Moment hierarchy for the spin-1/2 XY model on a 2/5-depleted square lattice, J = (−0.3, 0.2, −1, 0.5)

Spins 1/2 with Pauli matrices X, Y, Z sit on an infinite square lattice with 2/5 of its sites removed. Its 2D cell has six sites (A1, A2, B, C1, C2, D), and C2(0,−1) is C2 shifted by (0,−1) cells. Each cell's seven bonds form four symmetry classes:
class 1, J₁ = −0.3: A1–B, A2–B (making three-site paths)
class 2, J₂ = 0.2: C1–C2(0,−1) (making dimers)
class 3, J₃ = −1: A1–C1, A2–C2 (making dimers)
class 4, J₄ = 0.5: A1–D(−1,0), A2–D (making three-site paths)
H = Σ J (XᵢXⱼ + YᵢYⱼ) counts each bond once. Bound the ground-state energy per site, e.

Bounds and proved ranges are rounded outwards (lower ends down, upper ends up). Gaps and percentages come from the printed numbers.

Let t₁, t₂, t₃, t₄ be the means of ⟨XX + YY⟩ over each class. Then e = −0.1 t₁ + (1/30)t₂ − (1/3)t₃ + (1/6)t₄. Averaged over spin rotations about z, a bond has ⟨XX⟩ = ⟨YY⟩ = t/2. Squares give a first bound. Products are symmetrized, so that anticommuting strings cancel, and a string outside H is bounded by ±1.
Call A1 site 0 and B, C1, D(−1,0) sites 1 to 3, with T₁ = X₀X₁+Y₀Y₁, T₂ = X₀X₂+Y₀Y₂ and T₃ = X₀X₃+Y₀Y₃. For V = −3.22 + 0.35 T₁ + T₂ − 0.58 T₃,
  0 ≤ V² = 10.3684 − 2.254 T₁ − 6.44 T₂ + 3.7352 T₃ + 0.1225 T₁² + 0.7 T₁T₂ − 0.406 T₁T₃ + T₂² − 1.16 T₂T₃ + 0.3364 T₃².
On average T₁ = t₁, T₂ = t₃, T₃ = t₄, T₁² ≤ 4, T₁T₂ ≤ 2, T₁T₃ ≥ −2, T₂² ≤ 4, T₂T₃ ≥ −2 and T₃² ≤ 4, so −2.254 t₁ − 6.44 t₃ + 3.7352 t₄ ≥ −20.736.
Call C1 site 0 and C2(0,−1), A1 sites 1 to 2, with T₁ = X₀X₁+Y₀Y₁ and T₂ = X₀X₂+Y₀Y₂. For V = −2.98 − 0.71 T₁ + T₂,
  0 ≤ V² = 8.8804 + 4.2316 T₁ − 5.96 T₂ + 0.5041 T₁² − 1.42 T₁T₂ + T₂².
On average T₁ = t₂, T₂ = t₃, T₁² ≤ 4, T₁T₂ ≥ −2 and T₂² ≤ 4, so 4.2316 t₂ − 5.96 t₃ ≥ −17.7368.
Multiplying by 0.04437 and 0.007877 and adding gives e ≥ −1.05977 + R, with the remainder R = 0.00001 t₁ + 0.000002 t₂ − 0.00065 t₃ + 0.00094 t₄ (rounded away from zero). Since t₁ ≥ −2, t₂ ≥ −2, t₃ ≤ 2 and t₄ ≥ −2, R ≥ −0.00321. So e ≥ −1.0630.

Any state bounds e from above. These repeat a unit along the given cell vectors, perhaps with commuting or disjoint gates on top, so that interval arithmetic can evaluate them on the infinite lattice.
optimized unit | repeated by | e ≤
twelve unentangled spins | (1,0) (0,2) | −0.6333
twelve spins with 14 commuting gates exp(−iθSᶻSᶻ), one a bond, in local axes | (1,0) (0,2) | −0.8084
two 12-site clusters | (2,0) (1,−2) | −0.8119
two 12-site clusters joined by five 4-site gates | (2,0) (1,−2) | −0.8166

The matrix ⟨P†Q⟩ over any list of operators is positive semidefinite in every state. A ground state averaged over symmetries keeps its energy, so entries can be equated under translations and 2 point operations, and many vanish or coincide by spin symmetries and time reversal. Optimizing over the remaining entries, or moments, is a semidefinite program, whose dual certificate is verified in interval arithmetic. Lists are centred on A1, B, C1 and D, with 1 included, and reach is the sum of an operator's sites' distances from the centre, in bonds. For example, with A1, B, C1, D(−1,0) as sites 0 to 3, the matrix's real part includes
P \ Q | X₀ | X₁ | X₂ | iZ₀Y₂ | iZ₀Y₃
X₀ | 1 | (1/2)t₁ | (1/2)t₃ | (1/2)t₃ | (1/2)t₄
X₁ | (1/2)t₁ | 1 | ⟨X₁X₂⟩ | 0 | 0
X₂ | (1/2)t₃ | ⟨X₁X₂⟩ | 1 | −⟨Z₀Z₂⟩ | 0
iZ₀Y₂ | (1/2)t₃ | 0 | −⟨Z₀Z₂⟩ | 1 | ⟨Y₂Y₃⟩
iZ₀Y₃ | (1/2)t₄ | 0 | 0 | ⟨Y₂Y₃⟩ | 1

rung | operators added (how many at each centre) | moments | e ≥ | relative gap to −0.8166 | uncertified t₁, t₂, t₃, t₄ | seconds
1 | X, Y, Z to reach 1 (12+9+9+9); H's own bond strings to reach 1 (6+4+4+4) | 20 | −0.8970 | 9.8% | 1.34, −1.34, 1.49, −1.34 | <0.1
2 | X, Y, Z to reach 4 (54+51+48+51); H's own bond strings to reach 5 (22+20+18+20) | 306 | −0.8970 | 9.8% | 1.34, −1.34, 1.49, −1.34 | 0.1
3 | other Pauli strings on bonds to reach 3 (42+42+35+42) | 482 | −0.8458 | 3.6% | 0.94, −0.73, 1.66, −1.04 | 0.2
4 | products of spins two steps apart to reach 2 (54+45+36+45) | 844 | −0.8341 | 2.1% | 0.90, −0.70, 1.65, −1.02 | 0.5
5 | three-spin products to reach 2 (81+27+27+27) | 1229 | −0.8327 | 2.0% | 0.90, −0.68, 1.65, −1.01 | 0.8
6 | X, Y, Z to reach 6 (114+105+102+105); other Pauli strings on bonds to reach 5 (77+70+63+70); products of spins two steps apart to reach 4 (99+99+81+99); three-spin products to reach 3 (162+135+108+135) | 4455 | −0.8269 | 1.3% | 0.88, −0.62, 1.66, −0.99 | 21
Three-spin products live on connected triples.

Starting from rung 5's −0.8327, each group of operators is either dropped or extended by one shell, and the extensions' gains were used to choose rung 6:
operators | e ≥ if dropped | next reach (how many) | moments | e ≥ if extended
X, Y, Z | −0.8395 | 5 (78+75+72+75) | 1781 | −0.8309
H's own bond strings | −0.8330 | 7 (34+32+30+32) | 1485 | −0.8323
other Pauli strings on bonds | −0.8361 | 5 (77+70+63+70) | 1704 | −0.8309
products of spins two steps apart | −0.8375 | 4 (99+99+81+99) | 2043 | −0.8305
three-spin products | −0.8341 | 3 (162+135+108+135) | 1581 | −0.8312
Dropping X, Y, Z costs most, 0.0068 or 42% of that rung's gap. Of the extensions that were run, that of products of spins two steps apart gains most, 0.0022 or 14% of that rung's gap.

Rung 6 raises the −1.0630 worked out above to −0.8269, with a separate certificate that isn't printed. So −0.8269 ≤ e ≤ −0.8166, which is 0.1833 to 0.1936 below the unentangled state's −0.6333. Quantum Monte Carlo on 840 sites at temperature 1/10 gives an uncertified −0.8160 ± 0.0003, which is 0.0006 above the upper bound, but within twice its error of it. Minimizing and maximizing a mean under rung 5 and e ≤ −0.8166 bounds it too.
symmetry-averaged mean | rung 6, uncertified | best trial state | proved range
t₁ | 0.875 | 0.820 | 0.580 to 1.141
t₂ | −0.618 | −0.512 | −1.060 to −0.099
t₃ | 1.663 | 1.678 | not run
t₄ | −0.985 | −0.949 | −1.210 to −0.731
XX on A1–C2(0,−1) (2 steps) | −0.278 | not run | −0.464 to −0.030
XX on A1–A2 (2 steps) | 0.216 | not run | −0.069 to 0.433
XX on A1–C2 (3 steps) | 0.225 | not run | −0.092 to 0.456
XX on A1–D (3 steps) | −0.285 | not run | not run
XX on A1–A1(1,0) (4 steps) | 0.186 | not run | not run

At other values of J₄, rung 5 and a state with commuting gates, its repeating unit and angles chosen afresh for each row, give these bounds, beside the rung's uncertified means:
J₄ | e ≥ | e ≤ | relative gap | t₁ | t₂ | t₃ | t₄ | XX on A1–C2(0,−1)
−0.1 | −0.7213 | −0.7111 | 1.4% | 0.75 | −0.42 | 1.84 | 0.59 | −0.20
0.1 | −0.7213 | −0.7111 | 1.4% | 0.75 | −0.42 | 1.84 | −0.59 | −0.20
0.3 | −0.7700 | −0.7533 | 2.2% | 0.85 | −0.56 | 1.74 | −0.85 | −0.26
0.7 | −0.9034 | −0.8714 | 3.7% | 0.93 | −0.77 | 1.58 | −1.10 | −0.34
0.9 | −0.9791 | −0.9397 | 4.2% | 0.93 | −0.84 | 1.52 | −1.17 | −0.35
1.3 | −1.1409 | −1.0864 | 5.0% | 0.92 | −0.93 | 1.43 | −1.25 | −0.37